Consistent marginals for the spin-1 Heisenberg sawtooth chain with rhombic anisotropy

Each cell n ∈ ℤ has spins aₙ and bₙ of length 1 (ħ = 1), and

H = Σₙ [aₙ·bₙ + bₙ·aₙ₊₁ + aₙ·aₙ₊₁ − [(aˣₙ)² − (aʸₙ)²] − [(bˣₙ)² − (bʸₙ)²]].

Bound the ground-state energy per cell, e, by requiring a cluster's density matrix to look translation invariant.

Gaps and percentages come from the printed, rounded numbers, unless stated otherwise.

On the consecutive sites a₁, b₁, a₂, b₂ (written a₁…b₂), sharing each term equally among its copies gives

K = (1/2) (a₁·b₁ + a₂·b₂) + b₁·a₂ + a₁·a₂ − (1/2) [(aˣ₁)² − (aʸ₁)² + (aˣ₂)² − (aʸ₂)² + (bˣ₁)² − (bʸ₁)² + (bˣ₂)² − (bʸ₂)²],

whose translates add up to H. The sectors of K begin at −3.8981 for even parity of the number of steps down from all spins up and −3.692 for odd. So e ≥ −3.899 (bounds are verified and rounded outwards). Averaged over translations, the true state has the same reduced density matrix (marginal) on a₁b₁ and a₂b₂, and minimizing ⟨K⟩ under that condition raises the bound to −3.321. To see what matters, each row below requires one more operator to have the same mean on all its copies in the cluster. Each was picked for its gain and simplicity, from up to 13 tried at that step. Any last rows that gained almost nothing are left out.

operator | copies' means in the previous optimal density matrix | e ≥ | part of the full gain so far | lost if only this row is dropped (from unrounded values)
aₙ·bₙ | 0.74, −0.93 | −3.484 | 72% | 0.3%
(bˣₙ)² − (bʸₙ)² | 0.77, 0.99 | −3.404 | 86% | 4%
(aˣₙ)² − (aʸₙ)² | 0.690, 0.648 | −3.397 | 87% | 2%
aˣₙbˣₙ | −0.137, −0.211 | −3.396 | 87% | 2%
aᶻₙbᶻₙ | −0.139, −0.166 | −3.386 | 89% | 2%

The multipliers of these conditions add terms that cancel between translates. Rounded, they give the certificate

K′ = 0.25 a₁·b₁ + 0.75 a₂·b₂ + b₁·a₂ + a₁·a₂ − [(aˣ₂)² − (aʸ₂)²] − 0.75 [(bˣ₁)² − (bʸ₁)²] − 0.25 [(bˣ₂)² − (bʸ₂)²] + 0.75 aˣ₁bˣ₁ − 0.75 aˣ₂bˣ₂ + 0.75 aᶻ₁bᶻ₁ − 0.75 aᶻ₂bᶻ₂.

The sectors of K′ begin at −3.4203 for even parity and −3.254 for odd. So e ≥ −3.421. The last row's −3.386 uses the multipliers before rounding, and the full −3.321 uses all the conditions, in separate certificates.

Matrix-product states of bond dimension χ give e ≤ −2.883 (χ = 2), −3.136 (χ = 4) and −3.142 (χ = 8 to 32). The best product state found has −2.562, so the correlation energy is about 0.580. The table's three lower bounds impose no condition, equal means for the terms of H, and equal marginals. The gap from the third to −3.142 is given relative to the correlation energy.

best cluster tried of each length | states | no condition | terms of H | marginals | gap | time
a₁b₁a₂ | 27 | −3.415 | −3.415 | −3.415 | 47% | 0.3 s
a₁…b₂ | 81 | −3.899 | −3.397 | −3.321 | 31% | 0.05 s
a₁…a₃ | 243 | −3.286 | −3.193 | −3.170 | 4.8% | 0.5 s

Hence −3.170 ≤ e ≤ −3.142. The lower bound comes from the marginals on a₁…a₃, by a separate certificate that is not printed. On a₁…a₃, operators outside H close 45% of the gap left at −3.193.

uncertified mean | optimum on 4 spins | on 5 | trial state
aₙ·bₙ | −0.219 | −0.494 | −0.580
bₙ·aₙ₊₁ | −0.219 | −0.494 | −0.580
aₙ·aₙ₊₁ | −1.364 | −0.640 | −0.456
(aˣₙ)² − (aʸₙ)² | 0.580 | 0.692 | 0.709
(bˣₙ)² − (bʸₙ)² | 0.939 | 0.849 | 0.817
aˣₙbˣₙ | −0.103 | −0.244 | −0.294
aᶻₙbᶻₙ | −0.095 | −0.200 | −0.228

The optimum has entropy under 0.01 bits on a₁…b₂ but 1.29 on a₁b₁, a drop that no translation-invariant state can have. On a₁…a₃ the drop is 1.2 bits.

With coefficient g on O = (aˣₙ)² − (aʸₙ)² + (bˣₙ)² − (bʸₙ)², equal marginals within a₁…a₃ and freshly optimized trial states with χ ≤ 16 give:

g | e ≥ | e ≤ | product state | gap | ⟨O⟩ at the optimum | in the trial state
−0.25 | −2.434 | −2.362 | −1.678 | 11% | 0.311 | 0.187
−0.5 | −2.528 | −2.435 | −1.897 | 17% | 0.502 | 1.268
−1 | −3.170 | −3.142 | −2.562 | 4.8% | 1.541 | 1.526
−1.5 | −3.974 | −3.943 | −3.391 | 5.6% | 1.665 | 1.663
−2 | −4.828 | −4.797 | −4.250 | 5.7% | 1.746 | 1.749